Lower bounds from spin-reflection positivity for a 15-site piece of the square lattice in the attractive Hubbard model

The sites, with one orbital each, lie on a square grid:

 1   2   3   4   5   6   7
 8   9  10  11  12
13  14  15

The 20 nearest-neighbour bonds are 1–2–…–7, 8–9–10–11–12, 13–14–15, 1–8, 2–9, 3–10, 4–11, 5–12, 8–13, 9–14 and 10–15. The Hamiltonian is H = −t Σ hᵢⱼ + U Σ nᵢ↑nᵢ↓, where hᵢⱼ = Σσ (c†ᵢσ cⱼσ + h.c.) hops along a bond. Here t = 1 and U = −1, so energies are in units of t.

E(N) is the lowest energy of this finite lattice model with N electrons. We certify E(4) and its even neighbours.

Bounds are rounded outwards (lower ones down, upper ones up), unless marked ≈. Differences and percentages come from the printed numbers, and errors marked < are rounded up.

Every multiplet of 4 electrons has a state with two of each spin. Its amplitudes form a 105×105 matrix W, indexed by the up and down occupations a and b. H acts as L(W) = TW + WT + D∘W, where T is the one-body operator for two spinless fermions, ∘ multiplies entries and D(a, b) = −a·b. So D is minus a Gram matrix.

Replacing a Hermitian W by |W| can't raise that term and changes no other, so some lowest state has W₀ ⪰ 0 (Lieb). If W ≻ 0 and L(W) ⪰ eW, then E(4) tr(W₀W) = tr(W₀L(W)) ≥ e tr(W₀W). This matrix form of Barta's bound needs only 105×105 factorizations for 11,025 amplitudes. The one-electron levels are ±3.002, ±2.299, ±1.526, ±1.453, ±0.986, ±0.485, ±0.237 and 0. W = 1 has L(W) = 2T − 2, so the lowest two give e ≈ 2×(−5.301) − 2 = −12.602. The best determinant found gives −10.93862 and a converged Lanczos vector −10.99148. Errors below are measured from the latter, as shares of the correlation energy between the two, 0.05286.

The matrix exp(−βT) is a number-projected BCS state, and multiplying its entries by exp(−gD), a Gutzwiller factor, keeps it positive. With tr W² = 1 and δ = 10⁻⁷ added to the diagonal, the largest e and the Rayleigh quotient bracket E(4) (a dash is below −100):

β | g = 0 | g = 0.05 | g = 0.1 | g = 0.2 | g = 0.3
0.3 | [−11.64, −6.8] | [−11.66, −6.7] | [−11.69, −6.5] | [−11.74, −6.2] | [−11.79, −5.9]
0.5 | [−11.37, −8.6] | [−11.39, −8.5] | [−11.41, −8.3] | [−11.46, −8.0] | [−11.51, −7.7]
0.7 | [−15.6, −9.5] | [−11.24, −9.5] | [−11.26, −9.4] | [−11.30, −9.1] | [−11.35, −8.9]
1.5 | [–, −10.72] | [−29, −10.73] | [−12.6, −10.72] | [−11.081, −10.68] | [−11.11, −10.58]
3 | [–, −10.932] | [−40, −10.954] | [−25, −10.967] | [−17.2, −10.966] | [−14.5, −10.923]
10 | [–, −10.933] | [−81, −10.956] | [−56, −10.971] | [−39, −10.976] | [−33, −10.941]

The best lower bound here, at β = 1.5 and g = 0.2, errs by 169%, and the best upper bound, at β = 10 and g = 0.2, by 29%. The latter state's own lower bound is worse than that of W = 1. Lanczos vectors grown from W = 1 needn't be positive, so δ is tuned for their lower bounds.

steps | least eigenvalue of W | δ | E(4) ≥ | error | E(4) ≤ | error
4 | −0.05 | 0.1 | −11.43 | 830% | −9.386 | >1000%
8 | −0.02 | 0.1 | −11.15 | 300% | −10.901 | 171%
12 | −0.001 | 0.03 | −11.043 | 97% | −10.99072 | 1.4%
16 | −7×10⁻⁵ | 0.01 | −11.009 | 33% | −10.99147 | 0.019%
24 | 3×10⁻⁷ | 10⁻⁴ | −10.99218 | 1.3% | −10.99148 | <0.02%

After 64 Lanczos steps, W's eigenvalues begin 0.993, 0.061, 0.048, 0.044 and 0.040. With δ = 10⁻⁷ it proves −10.99149 ≤ E(4) ≤ −10.99148, in 0.03 s. Other sectors go the same way.

N | size of W | free electrons | E(N) ≥ | E(N) ≤ | E(N) − E(N − 2)
2 | 15 | −6.004 | −6.1343 | −6.1342 | –
4 | 105 | −10.602 | −10.9915 | −10.9914 | [−4.8573, −4.8571]
6 | 455 | −13.654 | −14.4695 | −14.4694 | [−3.4781, −3.4779]
8 | 1365 | −16.560 | −17.8531 | −17.8530 | [−3.3837, −3.3835]

So at N = 4 the next pair costs 1.3790 to 1.3794 more than the last, against 1.546 for free electrons.